A one-dimensional cluster A₂BC with contact forces

The real line holds two bosons A of mass 2, one particle B of mass 1 and a fixed centre C. H = Σpᵢ²/2mᵢ + Σgᵢⱼδ(xᵢ − xⱼ) over six pairs (ħ = 1), where g(AA) = 2, g(AB) = −1, g(AC) = −1 and g(BC) = −1. Is A₂BC stable, and where is the bottom E of its spectrum?

Decimal bounds, including those on the margin of stability, are rounded outwards (lower ones down, upper ones up). Percentages come from the printed bounds.

A pair of reduced mass μ has the cusp exp(−κ|x|), with κ = −μg: κ(AA) = −2 × 1 = −2, κ(AB) = 1 × 2/3 = 2/3, κ(AC) = 1 × 2 = 2 and κ(BC) = 1 × 1 = 1. So AB is bound at −½ × 2/3 × 1 = −1/3, AC is bound at −½ × 2 × 1 = −1 and BC is bound at −½ × 1 × 1 = −1/2.

Share each particle's kinetic energy equally among its attractive pairs (two for A, three for B), which then have reduced masses μ(AB) = 12/7, μ(AC) = 4 and μ(BC) = 3. Dropping the AA repulsion leaves E ≥ −Σμg²/2 = −101/14 ≥ −7.2143.

Barta: E is at least the least Hψ/ψ of any positive ψ. The product ψ of the six cusps cancels every δ, and decays in each gap at the rate a = Σκ of the pairs spanning it. With vᵢ = −∂ᵢ ln ψ/mᵢ, the six orderings up to reflection have
ordering | a | v | Hψ/ψ = −Σ½mv² | probability
AABC | 2/3, 16/3, 5 | −1/3, −7/3, 1/3, 0 | −1/9 − 49/9 − 1/18 = −101/18 | 35/1334
AACB | 2/3, 16/3, 7/3 | −1/3, −7/3, 0, 7/3 | −1/9 − 49/9 − 49/18 = −149/18 | 75/1334
ABAC | 2/3, 5/3, 5 | −1/3, −1, −5/3, 0 | −1/9 − 1/2 − 25/9 = −61/18 | 56/667
ABCA | 2/3, 5/3, 2/3 | −1/3, −1, 0, 1/3 | −1/9 − 1/2 − 1/9 = −13/18 | 420/667
ACAB | 2/3, 5/3, 7/3 | −1/3, 0, −1/3, 7/3 | −1/9 − 1/9 − 49/18 = −53/18 | 120/667
BAAC | 7/3, 5/3, 5 | −7/3, 1/3, −5/3, 0 | −49/18 − 1/9 − 25/9 = −101/18 | 16/667
The least value, in AACB, proves E ≥ −149/18 ≥ −8.2778. The probabilities go as 1/Πa, and averaging gives E ≤ −8069/4002 ≤ −2.0162.

The v need not be a gradient. Squaring ∂ᵢ + mᵢvᵢ proves E ≥ −max Σ½mv² whenever the separation speeds of two neighbours, before and after their exchange, add up to at least −2g: −4 for AA, 2 for AB, 2 for AC and 2 for BC. The centre C keeps v = 0. The optimum rounds to this, with v reversed and negated in mirror images.
ordering | v | Σ½mv²
AABC | −0.01, −1.81, −0.49, 0 | 3.39625
AACB | 0, −1.49, 0, 1.51 | 3.36015
ABAC | −1.21, −1.53, −0.85, 0 | 3.35705
ABCA | −1.24, −1, 0, 1.15 | 3.3601
ACAB | −0.74, 0, 0.51, 2.27 | 3.38415
BAAC | −1.58, 0.74, −1.26, 0 | 3.3834
In AACB, for instance, AA has 2 × (−1.49) = −2.98, AC has 1.49 + 0.51 = 2 with ACAB and CB has 1.51 + 0.49 = 2 with AABC. Hence E ≥ −3.39625.

For an upper bound, let the rate in a gap depend freely on the two groups that it separates: a = 1.5 for A–ABC, 2 for B–A₂C, 4.9 for C–A₂B, 4.8 for A₂–BC and 2.6 for AB–AC.
ordering | probability, rounded to sum to 1 | v | Σ½mv² | contacts Σga
AABC | 0.0580 | −0.75, −1.65, −0.1, 0 | 3.290 | 3 − 4.8 − 4.9 = −6.7
AACB | 0.1422 | −0.75, −1.65, 0, 2 | 5.285 | 3 − 4.8 − 2 = −3.8
ABAC | 0.1071 | −0.75, −1.1, −1.15, 0 | 2.490 | −1.5 − 2.6 − 4.9 = −9
ABCA | 0.3499 | −0.75, −1.1, 0, 0.75 | 1.730 | −1.5 − 2.6 − 1.5 = −5.6
ACAB | 0.2625 | −0.75, 0, 0.3, 2 | 2.653 | −1.5 − 2.6 − 2 = −6.1
BAAC | 0.0803 | −2, −0.3, −1.15, 0 | 3.413 | −2 + 5.2 − 4.9 = −1.7
The unrounded entries give E ≤ −2.8054, and sums of 3, 8 and 24 such functions, with identical particles told apart and then symmetrized, give −2.8227, −2.9341 and −2.9511 (1.3 s).

Against E ≤ −2.9511, relative gaps are 144% for shared kinetic energy, 180% for Barta and 14% for the unrounded v, whose bound is −3.3718 (20 ms). Dropping the AA repulsion lowers that to −4.530. Uncertified, the optimum's multipliers (and the trial state) give probability 0.209 (0.299) to ABCA, 0.230 (0.260) to ACAB and 0.252 (0.178) to AACB, the trial state's three likeliest orderings, while ⟨δ⟩ is 0.01 (0.39) for AA, 1.06 (0.99) for AB, 1.57 (1.62) for AC and 1.49 (1.47) for BC.

The same bound on the fragments gives thresholds of at least −2.4279 for A + ABC, at least −1.3726 for B + A₂C, −4/3 for AB + AC, at least −0.6724 for C + A₂B and −1/2 for A₂ + BC. So A₂BC is stable, by at least 0.5232, or about 18% of |E|.